Three bosons on a ring with two barriers

Three bosons (ħ = m = 1) move in the continuum on a ring of circumference 12, with −6 ≤ x ≤ 6, in the potential v(x) = χ[−3.5, −2.5] + 2χ[2.5, 3.5], where χ is 1 on its interval and 0 elsewhere. They have the Gaussian repulsion w(r) = 0.5 exp(−4r²) along the chord r = (12/π)|sin(πΔx/12)|. E is the lowest level without flux. What does a flux Φ of half a quantum do?

Bounds, including those on one-particle levels, are rounded outwards (lower ones down, upper ones up). Gaps come from the printed numbers.

The lowest one-particle levels are:
Φ | orbital | free wavenumber | energy to first order in v | certified at least
0 | 1 | 0 | 0 + 0.250 | 0.106
0 | 2, 3 | ±(1/6)π | 0.137 + 0.250 ± 0.239 | 0.146, 0.423
0 | 4, 5 | ±(1/3)π | 0.548 + 0.250 ± 0.207 | 0.583, 0.950
½ | 1, 2 | ±(1/12)π | 0.034 + 0.250 ± 0.082 | 0.115, 0.132
Dropping w gives E ≥ 3 × 0.106 = 0.318.

A preliminary trial state gives E ≤ 0.42. Bazley's inequality w ≥ P[P(w + c)⁻¹P]⁻¹P − c holds for any projection P and shift c > 0. If P keeps the orbital products with energy under the cutoff 0.42 + 3c, all others stay at or above 0.42, and a finite matrix gives the bound. Projected singly, the pairs in the orbitals (1,1,1), even or odd under exchange, would trade means for harmonic means:
pair | number | ⟨w⟩ | 1/⟨1/(w + 0.1)⟩ − 0.1
(1,1) even | 3 | 0.048 | 0.014
First order is about 0.318 + 3 × 0.048 ≈ 0.462. The cutoff 0.72 keeps seven states and gives 0.361. The best trial state's main configurations in the first eight orbitals have these uncertified weights.
orbitals | energy | in that matrix's lowest state | in the best trial state
(1,1,1) | 3 × 0.106 = 0.318 | 0.9447 | 0.8675
(1,2,2) | 0.106 + 2 × 0.146 = 0.398 | 0.0553 | 0.1210
(1,3,3) | 0.106 + 2 × 0.423 = 0.952 | left out | 0.0034
(1,4,4) | 0.106 + 2 × 0.583 = 1.272 | left out | 0.0019
(2,3,4) | 0.146 + 0.423 + 0.583 = 1.152 | left out | 0.0016
(1,1,5) | 2 × 0.106 + 0.950 = 1.162 | left out | 0.0016
(2,2,5) | 2 × 0.146 + 0.950 = 1.242 | left out | 0.0010
all others | – | under 0.0005 | 0.0020

Rayleigh–Ritz gives upper bounds, and gaps are relative to w's effect, 0.0983.
c | cutoff | states | lower | upper | gap | time
0.1 | 0.72 | 7 | 0.361 | 0.429 | 69% | 40 ms
0.3 | 1.32 | 20 | 0.389 | 0.421 | 33% | 30 ms
0.7 | 2.52 | 53 | 0.404 | 0.419 | 15% | 30 ms
1.5 | 4.92 | 156 | 0.4127 | 0.4171 | 4.5% | 40 ms
3 | 9.42 | 426 | 0.4153 | 0.4165 | 1.2% | 0.10 s
7 | 21.42 | 1470 | 0.41614 | 0.41625 | 0.11% | 1.3 s
So 0.41614 ≤ E ≤ 0.41625. The trial state has ⟨Σw⟩ ≈ 0.0766 and largest natural occupations 2.736, 0.247, 0.009, 0.006.

The same method encloses the other state.
state | bound without w | main orbitals and weight | lower | upper | minus E
lowest level at Φ = ½ | 0.345 | (1,1,1), 80% | 0.442723 | 0.442815 | [0.026473, 0.026675]
The flux raises the ground state by between 0.026473 and 0.026675.

Other repulsions give:
w | ground state at Φ = 0 | at Φ = ½ | shift
0.05 exp(−4r²) | [0.33163, 0.33169] | [0.35966, 0.35970] | [0.02797, 0.02807]
0.125 exp(−4r²) | [0.34900, 0.34914] | [0.37621, 0.37633] | [0.02707, 0.02733]
0.25 exp(−4r²) | [0.37384, 0.37422] | [0.40031, 0.40064] | [0.02609, 0.02680]
0.75 exp(−4r²) | [0.4500, 0.4520] | [0.4775, 0.4794] | [0.0255, 0.0294]